Sums of squares for a spin-½ chain of period two with YYX, XZ, ZZ and X terms

Each cell n ∈ ℤ has two spins ½, with Pauli matrices (Xₙ, Yₙ, Zₙ) and (X′ₙ, Y′ₙ, Z′ₙ), and

H = Σₙ [−Y′ₙYₙ₊₁X′ₙ₊₁ + 2 X′ₙZₙ₊₁ − ZₙZ′ₙ + 0.5 X′ₙ].

Bound the ground-state energy per cell, e, by writing H as a constant plus squares.

Bounds are rounded outwards (lower ones down, upper ones up), but values after ≈ are rounded to the nearest. Gaps come from the printed numbers, unless stated otherwise.

Term by term, e ≥ −4.5. Anticommuting terms do better: (2X′₁Z₂ − Z₁Z′₁)² = 5 and (−Y′₁Y₂X′₂ + 0.5X′₁)² = 1.25, so e ≥ −√5 − √1.25 ≥ −3.355.

A square A†A has a nonnegative mean, and a Pauli string's lies in [−1, 1]. Write ≃ for equality once summed over translates.
A = 3 − Z₁Z′₁ + 3X′₁Z₂ has A†A = 19 − 6Z₁Z′₁ + 18X′₁Z₂.
B = 7 + 3X′₁ − 2Z₁Z′₁ − 6Y′₁Y₂X′₂ has B†B = 98 + 42X′₁ − 28Z₁Z′₁ − 84Y′₁Y₂X′₂.
The summand of H is then ≃ (1/9) A†A + (1/84) B†B − 59/18, so e ≥ −59/18 ≈ −3.2778.

Matrix-product states of bond dimension χ give e ≤ −3.111 (χ = 2) and −3.1174 (χ = 4 to 32). From its unrounded means, the best has ⟨A†A⟩ = 0.056 and ⟨B†B⟩ = 12.9. With their weights these contribute 0.006 + 0.154 = 0.160, which up to rounding is its excess over −59/18. The best product state found has −2.6926, which puts the correlation energy at about 0.4248. Gaps to −3.1174 below are fractions of that.

A semidefinite program finds the best squares built from all strings, of limited length, in a window of sites (ordered 1, 1′, 2, …), with leftover terms of H bounded by their size:

most factors | most sites spanned | window | strings | e ≥ | gap | time
1 | 1 | 4 | 13 | −4.083 | 227% | 0.01 s
1 | 1 | 12 | 37 | −4.083 | 227% | 0.02 s
2 | 2 | 4 | 40 | −3.275 | 37% | 0.03 s
2 | 2 | 10 | 112 | −3.247 | 31% | 0.6 s
2 | 3 | 6 | 100 | −3.234 | 27% | 0.3 s
3 | 3 | 4 | 112 | −3.275 | 37% | 0.2 s
3 | 3 | 6 | 208 | −3.1262 | 2.1% | 4 s
2 | 3 | 10 | 184 | −3.227 | 26% | 5 s

So −3.1262 ≤ e ≤ −3.1174. The lower bound comes from the row (3, 3, 6), by a separate certificate that is not printed. The row (2, 3, 6) falls from −3.234 to −3.241 when the squares may not use ZₙX′ₙ anywhere, −3.240 without ZₙZₙ₊₁, −3.237 without Z′ₙYₙ₊₁, −3.237 without Y′ₙXₙ₊₁ and −3.236 without X′ₙ. Dropping Z′ₙXₙ₊₁, Y′ₙ or X′ₙX′ₙ₊₁ alone widens its unrounded gap by under 2%. Other strings, which it uses no more than these, were not tested.

uncertified mean | best row's optimum | trial state
Y′ₙYₙ₊₁X′ₙ₊₁ | 0.584 | 0.563
X′ₙZₙ₊₁ | −0.943 | −0.943
ZₙZ′ₙ | 0.327 | 0.330
X′ₙ | −0.655 | −0.679